Glauber dynamics of a lattice gas on the dice lattice

Every site of the dice lattice (each hub site has 6 neighbours; each rim site has 3 neighbours) has a particle (●) or none (○). A configuration's weight has a factor 1/4 per bond with both ends occupied, 2/3 per particle on hub sites and 2 per particle on rim sites. At rate 1 each site is redrawn given the rest. Bound the generator's least nonzero decay rate Δ, for all large periodic systems whose sides are multiples of 6 cells.

All bounds and ranges are rounded outwards (lower limits down, upper ones up). The percentage width comes from the printed bounds.

Dobrushin's bound. A one-site difference between two coupled copies heals at rate 1. It spreads to a neighbour no faster than its influence, the total variation by which it changes that neighbour's law. So Δ ≥ 1 − Σ influence. Throughout, outside neighbours are treated as independent, even if shared or adjacent, which only adds cases. A site's law, as one neighbour (the partner) changes, with one row for each value of its odds:
other neighbours | odds ●:○ without the partner | P(●) if the partner is ●, ○ | influence (decimals rounded up)
hub site:
●●●●● | 1:1536 | 1/6145, 1/1537 | 0.00049
●●●●○ | 1:384 | 1/1537, 1/385 | 0.0020
●●●○○ | 1:96 | 1/385, 1/97 | 288/37345
●●○○○ | 1:24 | 1/97, 1/25 | 72/2425
●○○○○ | 1:6 | 1/25, 1/7 | 18/175
○○○○○ | 2:3 | 1/7, 2/5 | 9/35
rim site:
●● | 1:8 | 1/33, 1/9 | 8/99
●○ | 1:2 | 1/9, 1/3 | 2/9
○○ | 2:1 | 1/3, 2/3 | 1/3
Here weighting hub and rim sites 5:3 multiplies each term by the neighbour's weight over the site's, and 1 − max((18/5)·1/3, 5·9/35) is −2/7, so it fails.

Pairs. Minus the generator is a sum H of projectors hₓ = 1 − (conditional average over site x), which commute unless adjacent, so H² ≥ H + Σ{h,h′} over bonds. Also {h,h′} ≥ −c(th + h′/t) for any t > 0, with c the two sites' maximal correlation given the rest. The largest distinct values:
their odds without each other | joint weights | c²
1:24, 2:1 | [[1,2], [96,48]] | 144²/(3·144·97·50) = 24/2425
1:6, 1:2 | [[1,8], [24,48]] | 144²/(9·72·25·56) = 4/175
1:6, 2:1 | [[1,2], [24,12]] | 36²/(3·36·25·14) = 6/175
2:3, 1:8 | [[1,32], [6,48]] | 144²/(33·54·7·80) = 8/385
2:3, 1:2 | [[1,8], [6,12]] | 36²/(9·18·7·20) = 2/35
2:3, 2:1 | [[1,2], [6,3]] | 9²/(3·9·7·5) = 3/35
So c ≤ 0.2928. Then weighting hub and rim sites 7:5 multiplies each term by the neighbour's weight over the site's, and 1 − max((30/7)·0.2928, (21/5)·0.2928) is about −0.25, so it fails.

The coefficient of h may depend on the other sites, which h leaves alone. An exact check shows {h,h′} + ah + a′h′ ≥ 0 with these a, listed by the site's odds without its partner, for partner ●, ○:
hub site: 1:1536 → 0.085, −0.001; 1:384 → 0.165, −0.003; 1:96 → 0.208, −0.001; 1:24 → 0.276, 0.009; 1:6 → 0.395, 0.044; 2:3 → 0.604, 0.138
rim site: 1:8 → 0.275, 0.147; 1:2 → 0.339, 0.274; 2:1 → 0.277, 0.275
Over its bonds, a site's a add up, in some of the tightest cases, to −3·0.001 + 3·0.276 = 0.825 amid ●●●○○○ (hub); 4·0.009 + 2·0.395 = 0.826 amid ●●○○○○ (hub); 5·0.044 + 0.604 = 0.824 amid ●○○○○○ (hub); 6·0.138 = 0.828 amid ○○○○○○ (hub); 0.147 + 2·0.339 = 0.825 amid ●●○ (rim); 2·0.274 + 0.277 = 0.825 amid ●○○ (rim); 3·0.275 = 0.825 amid ○○○ (rim). The largest possible sum is 0.828, so Δ ≥ 0.172.

Clusters. A semidefinite program shares the products in H² among the bonds and the connected sets of k sites, so that each set's Σb{h,h′} + Σah is ≥ 0 for every boundary. Then Δ ≥ 1 − Σa, summed over the sets that contain a site.
k | shapes | boundary cases | Δ ≥ (each a constant) | Δ ≥ (each a depends on the neighbours) | unknowns in the latter | seconds
2 | 1 | 18 | fails (≈ −0.24) | 0.177 | 18 | 0.02
3 | 2 | 90 | none | 0.246 | 61 | 0.1
4 | 4 | 339 | 0.146 | 0.330 | 136 | 3
Without the positive products of non-neighbours, k = 4 gives 0.204.

Upper bound. Δ ≤ ⟨H²⟩/⟨H⟩ for any test function. Take Σεₓuₓ, with u = 1, 0 on ●, ○ and ε alternating in sign, of size 4:1 on hub and rim sites. With dₓ = hₓuₓ, the ratio is 1 + 2Σ_bonds Re(ε*ε′)⟨dd′⟩/Σ_sites |ε|²⟨d²⟩. Each average lies between its extremes over all boundary conditions of a surrounding patch:
patch | ⟨d²⟩ hub | ⟨d²⟩ rim | ⟨dd′⟩ | Δ ≤
9 sites (0.02 s) | 0.009 to 0.117 | 0.206 to 0.223 | 0.0031 to 0.0315 | 0.936
14 sites (0.05 s) | 0.0094 to 0.0223 | 0.21 to 0.223 | 0.00314 to 0.0062 | 0.813
20 sites (0.6 s) | 0.0095 to 0.0171 | 0.22 to 0.223 | 0.00317 to 0.00575 | 0.789
Per cell, the last is 1 + (−48·0.00317)/(16·0.0171 + 2·0.223). So 0.330 ≤ Δ ≤ 0.789, a width of 58% of the upper bound.